Raising a lower bound one Pauli string at a time: 6 electrons in 6 orbitals of TiHN with its Ti–H bond stretched to 2.70 Å

TiHN, bent to 120°, with its Ti–H bond stretched from 1.73 to 2.70 Å. Bond lengths in Å: Ti–N 1.60. We keep 6 electrons in 6 atom-centred combinations of RHF/def2-SVP orbitals, and freeze the other 24. They are 1 = d(Ti→N), 2 = sp(N→Ti), 3 = dxy(Ti), 4 = p(N), 5 = s(Ti), 6 = s(H).

We keep only the states in which each of the orbital pairs (1, 2), (3, 4) and (5, 6) holds one up and one down electron. Each electron is then a qubit, which is 0 in the first orbital of its pair and 1 in the second. Qubits 1, 2 and 3 are the pairs' up electrons, and 4, 5 and 6 their down electrons. Leaving out states can only raise the energy, so a lower bound for these qubits is not one for the whole active space. In Pauli strings, with rounded coefficients in millihartree and without its constant or any very small terms, H is defined as the average of this sum and its image under the exchange of qubits 1 ↔ 4, 2 ↔ 5 and 3 ↔ 6:
515 X1 + 243 Z1 + 294 X2 + 256 Z2 − 161 X3 + 186 Z3 + 2 X1X2 + 21 X1Z2 − 4 Y1Y2 + 17 Z1X2 + 252 Z1Z2 + 2 X1X3 − 3 X1Z3 + 12 Z1X3 + 14 Z1Z3 + 14 X1X4 + 49 X1Z4 + 175 Z1Z4 + 11 X1X5 + 26 X1Z5 + 23 Z1X5 + 283 Z1Z5 + 3 X1X6 + 14 Z1X6 + 17 Z1Z6 + 3 X2Z3 + 12 Z2X3 + 17 Z2Z3 + 8 X2X5 + 19 X2Z5 + 161 Z2Z5 + 2 X2X6 + 2 X2Z6 + 12 Z2X6 + 21 Z2Z6 + 10 X3X6 + 97 Z3Z6

E₀ is the lowest eigenvalue of this H. Its energy is linear in the moments, the expectation values of Pauli strings. As H is real, we can take the state to be real, so that strings with an odd number of Y's have moment zero. We also average the state over the exchange, so that a string and its image have the same moment. Minimizing ⟨H⟩ over all values of the moments that meet a chosen set of necessary conditions is a semidefinite program, and gives a lower bound (the moment or sum-of-squares hierarchy, or bootstrap).

The conditions that we impose are:
- Box bounds: every moment is within ±1.
- The square O†O has ⟨O†O⟩ ≥ 0 for every real combination O of the operators in a chosen basis, so that their moment matrix ⟨A†B⟩ is positive semidefinite. The basis can hold 1 and any string on one or two qubits, times i if it has an odd number of Y's. Products follow from X² = Y² = Z² = 1, XY = iZ, YZ = iX and ZX = iY. A moment enters the program when it first appears in H or in a condition, so a larger basis can bring new unknowns. So we test a candidate on the known part of its matrix, leaving out the operators whose products with it are new moments.

This H is small enough to diagonalize, so we do that first. To make a trial state, we take the main kets of the exact lowest state, and optimize and round their amplitudes. This trial state, which we don't normalize, gives an upper bound. Its kets give the qubits in order, with Z = 1 on 0 and Z = −1 on 1.
ψ = 20|111001⟩ + 20|001111⟩ + 19|011011⟩ + 18|011101⟩ + 18|101011⟩ − 18|111011⟩ − 18|011111⟩ − 17|111101⟩ − 17|101111⟩ + 16|111000⟩ + 16|011010⟩ + 16|001110⟩ + 16|110001⟩ + 16|010011⟩ + 16|000111⟩ + 15|011100⟩ + 15|101010⟩ − 15|111010⟩ − 15|011110⟩ + 15|010101⟩ + 15|100011⟩ − 15|110011⟩ − 15|010111⟩ − 14|111100⟩ − 14|101110⟩ − 14|110101⟩ − 14|100111⟩ − 12|011001⟩ + 12|101101⟩ − 12|001011⟩ − 10|011000⟩ + 10|101100⟩ + 10|100101⟩ − 10|000011⟩ − 9|001010⟩ − 9|010001⟩ − 9|101001⟩ − 9|001101⟩ + 8|111111⟩ − 7|101000⟩ − 7|001100⟩ + 7|111110⟩ − 7|100001⟩ − 7|000101⟩ + 7|110111⟩ + 5|110000⟩ + 5|010010⟩ − 5|110010⟩ + 5|000110⟩ − 5|010110⟩ + 4|010100⟩ − 4|110100⟩ + 4|100010⟩ − 4|100110⟩ + 4|001001⟩ − 3|010000⟩ + 3|001000⟩ − 3|000010⟩ + 3|110110⟩ + 3|000001⟩
Its energy is U ≈ −1112.023. By the gap we mean U minus the lower bound, and by a gain or loss a rise or fall of the lower bound. We also use E₀ to judge our progress and decide when to stop.

We start with these operators in the basis:
Basis: 1, X1, iY1, Z1, X2, iY2, Z2, X3, iY3, Z3, X4, iY4, Z4, X5, iY5, Z5, X6, iY6, Z6
The bound is then −1137.35.

At each step we look for single operators or small groups that would rule out the current minimizer, and shortlist them, mainly by cheap estimates that use ψ. We try each candidate by solving again, and keep the one that raises the bound most per operator. Those that we show or work through are picked afterwards: the winner, and a sample that favours large gains and violations. Choices are made before rounding, and ties or very near ties are broken arbitrarily. Gains, losses and computed bounds follow from the rounded gaps, so a very small gain or loss shows as zero. Moments, matrix entries, weights and other diagnostics are each rounded from unrounded values, so they can disagree in the last digits, or show as zero when small. Numbers are computed in floating point unless they are called proved. Proved bounds are rounded outwards, and the windows between them come from the printed numbers. By the minimizer we mean the optimal moments, taken near their analytic centre if they aren't unique.

The dual solution is a certificate: it writes ⟨H⟩ as the bound plus nonnegative terms, such as weighted squares. A term's slack is its value in ψ, so the slacks add up to the gap and show where the bound, or ψ, falls short. In a tight certificate, an operator's square can therefore have a large weight only if the operator nearly annihilates ψ. A certificate's split into squares isn't unique, so squares that we quote in different places can come from different splits. In tables, O combines the new operators, and perhaps some already in the basis, so that its square has a negative average at the minimizer.

Step 1. The gap is 25.33. We try 30 candidates, and show 8.
Terms with most slack, taking at most one from each block: the square of Z3 + Z6 + 0.49 Z2 + 1.32 + … with weight 35 has 9.
The off-diagonal moments that lower the minimizer's energy most, relative to ψ, are ⟨X3X6⟩ = 0.31 (0.75 in ψ; coefficient 10 in ⟨H⟩, counting every term with this moment), ⟨X1X4⟩ = 0.68 (0.93 in ψ; coefficient 14 in ⟨H⟩) and ⟨X2X5⟩ = 0.48 (0.87 in ψ; coefficient 8 in ⟨H⟩).
add | O | ⟨O†O⟩ | in ψ | gain
iX1Y5 | iY5 + 0.6 iX1Y5 + 0.5 Z5 − 0.3 iY1 | −0.064 | 0.076 | 3.73
iY2X4 | iY2 + 0.6 iY2X4 + 0.5 Z2 − 0.3 iY4 | −0.064 | 0.076 | 3.73
iX3Y6 | iY6 − 0.8 Z6 − 0.7 Z3 − 0.7 iX3Y6 − 0.5 | −0.52 | 0.11 | 8.16
iY3X6 | iY3 − 0.8 Z3 − 0.7 Z6 − 0.7 iY3X6 − 0.5 | −0.52 | 0.11 | 8.16
Y3Y6 | X3 + X6 + 0.8 Y3Y6 − 1.8 | −0.54 | 0.28 | 8.64
iY3Z6 | X3 + 0.9 X6 − 0.8 iY3Z6 − 0.6 iY3 − 1.3 | −0.82 | 0.14 | 8.76
iZ3Y6 | X6 + 0.9 X3 − 0.8 iZ3Y6 − 0.6 iY6 − 1.3 | −0.82 | 0.14 | 8.76
Z3Z6 | Z3 + Z3Z6 + 0.8 Z6 − 0.6 X3 + 1.3 | −0.58 | 0.14 | 8.77
We keep Z3Z6.

Step 2. The gap is 16.56. We try 30 candidates, and show 9.
(a) The minimizer has ⟨X2X5⟩ = 0.49 (0.87 in ψ; coefficient 8 in ⟨H⟩), ⟨X2⟩ = −0.85, ⟨Y2Y5⟩ = 0.44 and ⟨Z2Z5⟩ = −0.33. For O = iY5 + 0.7 iX2Y5 + 0.6 Z5 + 0.5 Z2,
⟨O†O⟩ = 2.1 + 2.6⟨X2⟩ + 0.84⟨X2X5⟩ − 0.7⟨Y2Y5⟩ + 0.6⟨Z2Z5⟩ = 2.10 − 2.21 + 0.41 − 0.31 − 0.20 = −0.21, against 0.16 in ψ.
Adding iX2Y5 would bring in 4 new moments. It gains 6.21.
(b) The minimizer has ⟨X1X2⟩ = 0.963 (0.85 in ψ; coefficient 2 in ⟨H⟩) and ⟨Y1Y4⟩ = 0.336. For O = X1 − 0.9 X2 − 0.3 iZ1Y4,
⟨O†O⟩ = 1.9 − 1.8⟨X1X2⟩ − 0.6⟨Y1Y4⟩ = 1.900 − 1.733 − 0.202 = −0.035, against 0.21 in ψ.
Adding iZ1Y4 would bring in 4 new moments. It gains 3.59.
Gains from other candidates: iY2X4 → 3.86; Z2X4 → 2.60; X2X5 → 2.33; Y2Y5 → 4.88; iY2Z5 → 5.39; iZ2Y5 → 5.39; iX3Y6 → 0.06.
We keep iX2Y5. The new certificate has iX2Y5 in the square of Z2 + 0.75 iY2 + 0.25 iX2Y5 + 0.5 + …, with weight 103.

Step 3. The gap is 10.35. We try 29 candidates, and show 6.
Terms with most slack: the square of Z4 + 0.98 Z1 + 0.68 iY4 + 0.99 + … with weight 53 has 3.9.
Off the diagonal, the energy is lowered most by ⟨X3⟩ = 0.860 (0.839 in ψ; coefficient −161 in ⟨H⟩), ⟨X1X4⟩ = 0.70 (0.93 in ψ; coefficient 14 in ⟨H⟩), ⟨X1X5⟩ = 0.73 (0.86 in ψ; coefficient 11 in ⟨H⟩) and ⟨X1Z5⟩ = 0.16 (0.20 in ψ; coefficient 26 in ⟨H⟩).
The minimizer has ⟨X1X4⟩ = 0.70 (0.93 in ψ; coefficient 14 in ⟨H⟩), ⟨X1⟩ = −0.917 and ⟨Y1Y4⟩ = 0.33. For O = iY4 + 0.5 Z4 + 0.5 iX1Y4 − 0.3 iY1,
⟨O†O⟩ = 1.59 + 2⟨X1⟩ − 0.6⟨Y1Y4⟩ + 0.5⟨X1X4⟩ = 1.590 − 1.834 − 0.198 + 0.350 = −0.092, against 0.023 in ψ.
Adding iX1Y4 would bring in 5 new moments. It gains 2.80.
Other candidates:
add | O | ⟨O†O⟩ | in ψ | gain
iX1Y5 | iY5 + 0.9 Z5 + 0.8 iX1Y5 − 0.7 iX2Y5 + 0.4 Z1 − 0.2 X5 | −0.082 | 0.12 | 3.01
iY2X4 | iY2 + 0.6 Z2 + 0.4 iY2X4 − 0.24 iY4 + 0.2 iX2Y5 − 0.1 X1 | −0.039 | 0.028 | 3.13
iY3Z6 | Z3Z6 − 0.8 iY3Z6 − 0.7 X5 + 0.4 X4 + 0.4 iY6 | −0.26 | 0.15 | 0.19
iZ3Y6 | Z3Z6 − 0.8 iZ3Y6 − 0.7 X2 + 0.4 X1 + 0.4 iY3 | −0.26 | 0.15 | 0.19
X5Z6 | Z3 − 0.7 X5 − 0.7 X5Z6 − 0.6 iY3 + 0.5 Z3Z6 | −0.28 | 0.15 | 0.15
We keep iY2X4.

Step 4. The gap is 7.22. We try 29 candidates, and show 6.
Terms with most slack: the square of iY4 + 0.91 Z4 − 0.8 Z2 − 0.62 iY2 + … with weight 31 has 3.1.
The minimizer has ⟨X1X4⟩ = 0.74 (0.93 in ψ; coefficient 14 in ⟨H⟩), ⟨X1⟩ = −0.924 and ⟨Y1Y4⟩ = 0.31. For O = iY1 + 0.5 Z1 + 0.5 iY1X4 − 0.3 iY4,
⟨O†O⟩ = 1.59 + 2⟨X1⟩ − 0.6⟨Y1Y4⟩ + 0.5⟨X1X4⟩ = 1.590 − 1.848 − 0.186 + 0.370 = −0.074, against 0.023 in ψ.
Adding iY1X4 would bring in 4 new moments. It gains 2.20.
Gains from other candidates: iX1Y4 → 2.18; Z3X5 → 0.07; iY3Z6 → 0.10; iZ3Y6 → 0.10; Y4Y5 → 0.23.
We keep iY1X4.

Step 5. The gap is 5.02. We try 29 candidates, and show 9.
Off the diagonal, the energy is lowered most by ⟨X3⟩ = 0.860 (0.839 in ψ; coefficient −161 in ⟨H⟩), ⟨X1Z5⟩ = 0.187 (0.204 in ψ; coefficient 26 in ⟨H⟩), ⟨X2Z5⟩ = 0.245 (0.266 in ψ; coefficient 19 in ⟨H⟩) and ⟨X1X6⟩ = −0.90 (−0.79 in ψ; coefficient 3 in ⟨H⟩).
The minimizer has ⟨X1Z3Z6⟩ = −0.13 (0.11 in ψ; coefficient 0 in ⟨H⟩), ⟨X1X6⟩ = −0.90 (−0.79 in ψ; coefficient 3 in ⟨H⟩), ⟨X3⟩ = 0.86 and ⟨Y3Y6⟩ = 0.35. For O = iY6 − 0.9 iY3 + 0.9 X1Z6 + 0.8 Z3,
⟨O†O⟩ = 3.26 − 1.8⟨Y3Y6⟩ + 1.8⟨X1X6⟩ − 1.44⟨X3⟩ + 1.44⟨X1Z3Z6⟩ = 3.26 − 0.63 − 1.62 − 1.24 − 0.19 = −0.42, against 0.13 in ψ.
Adding X1Z6 would bring in 8 new moments. It gains 0.44.
Other candidates:
add | O | ⟨O†O⟩ | in ψ | gain
X1X3 | X1X3 + 0.6 iY3 + 0.4 Z3Z6 + 0.9 | −0.089 | 0.14 | 0.40
iX1Y4 | Z1 − iY1X4 − 0.7 Z4 + 0.7 iX1Y4 − 0.3 Z2 + 0.3 iY2X4 | −0.010 | 0.012 | 0.14
X2Z5 | (no short one found with round coefficients and a sizeable violation) | – | – | 0.60
Z3X5 | iY6 − 0.9 iY3 − 0.9 Z6 − 0.8 Z3X5 | −0.15 | 0.19 | 0.08
iX3Y6 | X6 + 0.5 X1 − 0.5 iX3Y6 + 0.4 X4 | −0.074 | 0.094 | 0.46
iY3Z6 | X6 + 0.9 X1 − 0.9 iY3Z6 + 0.8 Z3Z6 | −0.40 | 0.13 | 0.47
iZ3Y6 | X3 + 0.9 X4 − 0.9 iZ3Y6 + 0.8 Z3Z6 | −0.40 | 0.13 | 0.47
X4Z6 | iY6 − 0.9 iY3 + 0.9 X4Z6 + 0.8 Z3 | −0.40 | 0.13 | 0.43
We keep X2Z5.

Step 6. The gap is 4.42. We try 29 candidates, and show 13.
Terms with most slack: the square of Z2 + 0.79 iY2 + 0.54 Z6 + 0.72 + … with weight 74 has 2.0.
(a) The minimizer has ⟨X1Z3Z6⟩ = −0.13 (0.11 in ψ; coefficient 0 in ⟨H⟩), ⟨X1X6⟩ = −0.90 (−0.79 in ψ; coefficient 3 in ⟨H⟩), ⟨X3⟩ = 0.86 and ⟨Y3Y6⟩ = 0.35. For O = X6 + 0.9 X1 − 0.9 iY3Z6 + 0.8 Z3Z6,
⟨O†O⟩ = 3.26 + 1.8⟨X1X6⟩ − 1.8⟨Y3Y6⟩ + 1.44⟨X1Z3Z6⟩ − 1.44⟨X3⟩ = 3.26 − 1.62 − 0.63 − 0.19 − 1.24 = −0.42, against 0.13 in ψ.
Adding iY3Z6 would bring in 7 new moments. It gains 0.48.
(b) The minimizer has ⟨X1X6⟩ = −0.904 (−0.79 in ψ; coefficient 3 in ⟨H⟩) and ⟨X3Z6⟩ = −0.492. For O = Z3 + 0.9 iY3X4 + 0.5 X6,
⟨O†O⟩ = 2.06 + 1.8⟨X1X6⟩ + ⟨X3Z6⟩ = 2.060 − 1.627 − 0.492 = −0.059, against 0.12 in ψ.
Adding iY3X4 would bring in 4 new moments. It gains 0.44.
Gains from other candidates: iX1Y3 → 0.44; iY1Z3 and iZ1Y3 → 0.27; X1Z6 → 0.45; iY1X6 → 0.36; iY1Z6 and iZ1Y6 → 0.25; iX3Y4 → 0.43; Z3X4 → 0.45; iX3Y6 → 0.47; iY3X6 → 0.47; iZ3Y6 → 0.48; X4X6 → 0.42.
We keep iY3Z6.

Step 7. The gap is 3.94. We try 31 candidates, and show 8.
add | O | ⟨O†O⟩ | in ψ | gain
iX1Y2 | Z2 − 0.5 iX1Y2 + 0.4 iY2 + 0.3 iX2Y5 + 0.16 Z4 + 0.22 | −0.014 | 0.036 | 0.15
Z1X2 | iY1 + 0.6 Z1 − 0.34 Z1X2 − 0.3 iY5 − 0.23 iY4 − 0.16 iX2Y5 | −0.011 | 0.019 | 0.06
iX1Y4 | Z1 − iY1X4 − 0.8 Z4 + 0.8 iX1Y4 − 0.25 Z2 + 0.2 iY2X4 | −0.012 | 0.0090 | 0.17
iY1Z4 | X4 − 0.53 X5 + 0.4 X2Z5 − 0.28 iY1Z4 + 0.21 Z5 + 0.4 | −0.0049 | 0.056 | 0.15
iX4Y5 | Z5 − 0.6 iX4Y5 + 0.5 iY5 − 0.34 iY2 − 0.2 X5 + 0.2 iY1X4 | −0.0074 | 0.055 | 0.20
iX4Y5, iY4X5 | Z4 − Z5 + iX4Y5 − iY4X5 | −0.10 | 0.13 | 0.36
iX4Y5, iY4X5, iZ4Y5 | Z4 − iY4X5 − 0.9 Z5 + 0.9 iX4Y5 − 0.2 iZ4Y5 | −0.11 | 0.090 | 0.48
Z4X5 | iY4 + 0.6 Z4 − 0.34 Z4X5 − 0.24 iY1 − 0.2 iY2 | −0.0064 | 0.024 | 0.12
We keep iX4Y5. The new certificate has iX4Y5 in the square of Z4 + 0.95 iY4 − 0.37 iY5 + 0.17 iX4Y5 + …, with weight 75.

Step 8. The gap is 3.74. We try 31 candidates, and show 4.
add | O | ⟨O†O⟩ | in ψ | gain
iX1Y4 | Z4 − iX1Y4 − 0.9 Z1 + 0.9 iY1X4 + 0.1 Z2 | −0.0091 | 0.0078 | 0.09
iX1Y5, X1Z5 | iX2Y5 − 0.9 iX1Y5 + 0.8 X2Z5 − 0.7 X1Z5 + 0.5 Z2 − 0.3 Z1 | −0.042 | 0.046 | 0.13
iY4X5 | Z5 − iX4Y5 − 0.8 Z4 + 0.8 iY4X5 − 0.2 X2 − 0.1 iY2 | −0.014 | 0.044 | 0.16
iY4Z5, iZ4Y5 | X4 + 0.7 iY4Z5 − 0.7 iZ4Y5 − 0.64 X5 − 0.4 X1 − 0.12 iX2Y5 | −0.011 | 0.035 | 0.27
We keep iY4X5.

With 8 operators added, the bound is −1115.60 and the gap is 3.58. We stop here, because little is left to gain in this way.

Putting every allowed operator into the basis would leave a gap of 2.785.

To see which of the first 7 choices still matter, we take each out of the final basis in turn:
operators | gain when added | loss if removed now
Z3Z6 | 8.77 | 0.03
iX2Y5 | 6.21 | 1.13
iY2X4 | 3.13 | 0.36
iY1X4 | 2.20 | 2.45
X2Z5 | 0.60 | 0.26
iY3Z6 | 0.48 | 0.50
iX4Y5 | 0.20 | 0.28

A cheaper search takes the candidate with the highest score per operator at each step, without trying the others. Let −v be the lowest eigenvalue that the candidate's block would have at the minimizer, and s the average in ψ of that eigenvector's square. From the same start, each score picks up to 8 operators, and stops sooner if it finds no candidate that fits. These are its picks, and the gap after each:
By the violation v: iY3Z6 → 16.57; X2X5 → 14.11; X2X4 → 12.52; X1X4 → 10.68; iY2Z5 → 7.69; iY1Z4 → 6.27; iY2Z4 → 5.15; X1X5 → 5.10.
By the relative violation v/(v + s): X1X3 → 25.08; Z3Z6 → 16.56; iY1X4 → 11.62; iX2Y5 → 7.06; iX1Y4 → 6.42; iX1Y5 → 4.37; X3X5 → 4.34; Z2X5 → 3.70.
By their product v²/(v + s): iY3Z6 → 16.57; iX2Y5 and X2Z5 → 9.47; iX1Y4 and X1Z4 → 5.75; X2X4 → 4.56; iZ2Y4 → 4.01; Y1Y5 → 3.89.
The search above left 3.58 after 8 operators.

The sum-of-squares certificate for the conditions that we chose, rounded to rational numbers and verified in exact arithmetic, proves E₀ ≥ −1115.61. These are some of its main squares:
weight | operator | slack
267 | Z4 + 0.78 iY4 + 0.41 Z2 + 0.33 Z1 + … | 0.86
78 | Z2 + 0.73 iY2 + 0.59 iY5 + 0.53 Z5 + … | 0.81
56 | Z6 − 0.76 iY6 + 0.73 Z3 + 0.45 + … | 1.10
43 | iY5 + 0.52 Z5 − 0.45 iY2 + 0.37 + … | 0.36
22 | iY3 − 0.84 Z3 − 0.41 X3 − 0.4 iY6 + … | 0.22
11 | iY1 − 0.65 iY2 + 0.51 iY1X4 + 0.44 Z1 + … | 0.06
To see why Z4 and iY4 go together, note that Z4|011111⟩ = iY4|011011⟩. These kets have amplitudes −18 and 19 in ψ, so they cancel in Z4 + 0.95 iY4. Its square averages to 0.13 in ψ, against 1.0 for Z4 alone.
Note that Z2|011111⟩ = iY2|001111⟩. These kets have amplitudes −18 and 20 in ψ, so they cancel in Z2 + 0.9 iY2. Its square averages to 0.23 in ψ, against 1.0 for Z2 alone.
Note that Z6|111000⟩ = iY6|111001⟩. These kets have amplitudes 16 and 20 in ψ, so they cancel in Z6 − 0.8 iY6. Its square averages to 0.30 in ψ, against 1.0 for Z6 alone.

With the trial state, we have proved −1115.61 ≤ E₀ ≤ −1112.02, a window of 3.59. Our earlier diagonalization gave E₀ ≈ −1114.81, so the lower bound is off by 0.80 and the upper by 2.79.